Two-dimensional BC¹⁰⁺ at a bond length of 2, odd in x: finding a lower bound with a short, complete proof

An electron moves in the xz plane around two fixed nuclei on the z axis: A, of charge 6, at z = −1, and B, of charge 5, at z = 1. Its distances are a from A and b from B. E is the lowest level that is odd in x. In atomic units, without the constant Coulomb energy between A and B,
  H = −∇²/2 + V, with V = −6/a − 5/b.
A large variational calculation gives E ≈ −10.49806 (computed), and the continuum for this symmetry starts at 0. The task is to prove a lower bound without a basis set.

The configurations are |a − b| ≤ 2 ≤ a + b. Let c = (a² + b² − 4)/(2ab), the cosine of the angle between the directions to A and B. The lowest state is unique and has no nodes beyond those that its symmetry forces, so it is χ times a function of a and b, where χ = x. As ∇²χ = 0, ∇²(χf) = χΔf, where Δf = ∇²f + 2∇χ·∇f/χ. Then
  |∇a|² = 1, |∇b|² = 1, ∇a·∇b = c, Δa = 3/a, Δb = 3/b.

The local energy of φ = χ exp(−S) is
  W = Hφ/φ = V + ΔS/2 − |∇S|²/2.
For any state ψ of this form, integration by parts gives ⟨ψ|H − W|ψ⟩ = ∫|∇ψ − ψ∇φ/φ|²/2 ≥ 0, so E ≥ inf W (Barta's inequality). Here S must be finite inside the region. It may have cusps, but no kink across a line, which would add a delta function to W. To be checked by hand, the proof must be short, so allow at most 30 terms in the numerator of W minus a constant, as one fraction in a and b. Limits are for ε → 0⁺. Proved bounds are rounded outwards.

A beam search adds simple terms to S one at a time, within that limit, with constants sized from the variational calculation. At each step it keeps up to three forms of S, judged by their gap to the computed E and the length of the numerator, and in all it tries about 80. The steps below retrace the winning form, and show in hindsight that all but the last fall short of the final bound. Each new term is compared with others that are picked afterwards, from those that do clearly worse, or from the best few of those that are too long for the search.

Start with S = αa + βb, for which
  W = 3(α − 4)/(2a) + (3β − 10)/(2b) − α²/2 − β²/2 − αβc.
A search over simple configurations finds a few that bound inf W from above.
  At a = 2 + ε, b = ε (at B), εW tends to C₁ = 3β/2 − 5, which must not be negative.
  At a = 0.2, b = 2.2 (on the axis, on the side of A), W is W₁ = −α²/2 − αβ − β²/2 + 15α/2 + 15β/22 − 355/11.
So inf W ≤ W₁ + 50C₁/11 = −α²/2 − αβ − β²/2 + 15α/2 + 15β/2 − 55 = −215/8 − (2α + 2β − 15)²/8. Whatever the coefficients, that is at most −26.

Some candidates for a term γf, with all the coefficients optimized (computed):
  f | terms in the numerator | best γ | inf W
  ab/(2 + ab) | 32 | 5.9 | −13.5
  (a − b)⁵ | 48 | no gain (meaning under about 1% of what is left to gain)
  ln(3 + a − b) | 15 | 4.8 | −12.9
  a² | 10 | no gain
  (a − b)² | 15 | −0.42 | −11.2
  ln(2 + b) | 12 | no gain
Another candidate within the limit, ln(5 + (a − b)²), does better at this step. But the winning form has f = (a − b)², for which Δf = 16 − 6a/b − 6b/a − 4c, so that S = αa + βb + γ(a − b)² and
  W = 3(α − 4)/(2a) + 3γ(a − b)/a + (3β − 10)/(2b) − 3γ(a − b)/b + 2γ − 2γc − (α + 2γ(a − b))²/2 − (β − 2γ(a − b))²/2 − c(α + 2γ(a − b))(β − 2γ(a − b)).
A search over simple configurations finds a few that bound inf W from above.
  At a = 2.2, b = 0.2 (on the axis, on the side of B), W is W₁ = −α²/2 − αβ − β²/2 + 15α/22 + 15β/2 − 300γ/11 − 305/11.
  At a = 0.4, b = 2 (on the side of A), W is W₂ = −α²/2 − αβ/10 + 72αγ/25 − β²/2 − 72βγ/25 − 1152γ²/125 + 15α/4 + 3β/4 − 39γ/5 − 35/2.
So inf W ≤ 11W₁/311 + 300W₂/311 = −α²/2 − 41αβ/311 + 864αγ/311 − β²/2 − 864βγ/311 − 13824γ²/1555 + 2265α/622 + 615β/622 − 2640γ/311 − 5555/311, which is concave. Whatever the coefficients, that is at most −11.09.

Some candidates for a term δf, with all the coefficients optimized (computed):
  f | terms in the numerator | best δ | inf W
  (a − b)³ | 28 | −0.067 | −10.64
  ln(1 + (a − b)²) | 45 | −0.97 | −10.63
  ab | 15 | no gain
  ln(3 + a − b) | 28 | −1.2 | −10.82
  ln(0.3 + a) | 25 | −0.074 | −11.13
  ln(1 + a + b) | 28 | −0.55 | −11.13
  ln(2 + b) | 25 | no gain
  (a − b)⁶ | 69 | 0.0024 | −10.93
The winning form has f = (a − b)³, for which Δf = −9a²/b + 39a + 9b²/a − 39b − 12ac + 12bc, so that S = αa + βb + γ(a − b)² + δ(a − b)³.
The optimum has α ≈ 3.14, β ≈ 1.02, γ ≈ −0.421 and δ ≈ −0.0668. To leave room to round the coefficients, aim for E ≥ −10.66. No short proof of that is found, nor of E ≥ −10.7, so settle for E ≥ −10.8. The best bound proved along the way is E ≥ −10.7, with S = 31a/10 + 16b/15 − 13(a − b)²/30 − (a − b)³/15, but its proof is not short enough to check by hand.

Round the coefficients to fractions one at a time, optimizing the rest again. Repeat with larger denominators, and keep the shortest proof found. With S = 31a/10 + 16b/15 − 13(a − b)²/30 − (a − b)³/15,
  ∂S/∂a = 31/10 − 13(a − b)/15 − (a − b)²/5
  ∂S/∂b = 16/15 + 13(a − b)/15 + (a − b)²/5
  ΔS = 93/(10a) + 16/(5b) − 104/15 + 13a/(5b) + 13b/(5a) + 3a²/(5b) − 13a/5 − 3b²/(5a) + 13b/5 + 26c/15 + 4ac/5 − 4bc/5
Multiply W + 10.8 by D = 1800ab, which is positive, one part at a time:
  D(V + 10.8) = −9000a − 10800b + 19440ab
  DΔS/2 = −3120 + 1440a + 9810b + 3120a² − 6240ab + 3120b² + 900a³ − 2700a²b + 2700ab² − 900b³
  D|∇S|²/2 = ab(93 − 26a + 26b − 6a² + 12ab − 6b²)² + 2(16 + 13a − 13b + 3a² − 6ab + 3b²)(93 − 26a + 26b − 6a² + 12ab − 6b²)(−4 + a² + b²) + 4ab(16 + 13a − 13b + 3a² − 6ab + 3b²)²
    = −11904 − 6344a + 6344b + 4216a² + 7193ab + 4216b² + 2834a³ − 8502a²b + 8502ab² − 2834b³ − 166a⁴ + 664a³b − 996a²b² + 664ab³ − 166b⁴ − 312a⁵ + 1560a⁴b − 3120a³b² + 3120a²b³ − 1560ab⁴ + 312b⁵ − 36a⁶ + 216a⁵b − 540a⁴b² + 720a³b³ − 540a²b⁴ + 216ab⁵ − 36b⁶
  N = D(W + 10.8) = 8784 − 1216a − 7334b − 1096a² + 6007ab − 1096b² − 1934a³ + 5802a²b − 5802ab² + 1934b³ + 166a⁴ − 664a³b + 996a²b² − 664ab³ + 166b⁴ + 312a⁵ − 1560a⁴b + 3120a³b² − 3120a²b³ + 1560ab⁴ − 312b⁵ + 36a⁶ − 216a⁵b + 540a⁴b² − 720a³b³ + 540a²b⁴ − 216ab⁵ + 36b⁶
Put a = 2v + w and b = 2 − 2v + w, with 0 ≤ v ≤ 1 and w ≥ 0. Then
  N = 180 + 3144v − 920w − 44508v² + 3815w² + 221312v³ − 203264v⁴ − 122880v⁵ + 147456v⁶
    Its terms come closest to cancelling near v = 0.94, w = 0.12, so try simple squares, including some that are small there, and choose among them by linear programming:
    = 10(1 − 5v)²(1 − v)²(7 + 400v) + 1300v³(5 − 6v²)² + 26(2 − 9w)² + 2(1 − v)³(3 + 2545v³ + 25382v⁴) + v(1 + 254v + 3930v²)(1 − v²)² + v + 16w + 1709w² + v⁵ + 34v⁷
In the final forms, every term is a product of squares and of factors that are nonnegative in the allowed ranges, so W ≥ −10.8 everywhere, and E ≥ −10.8.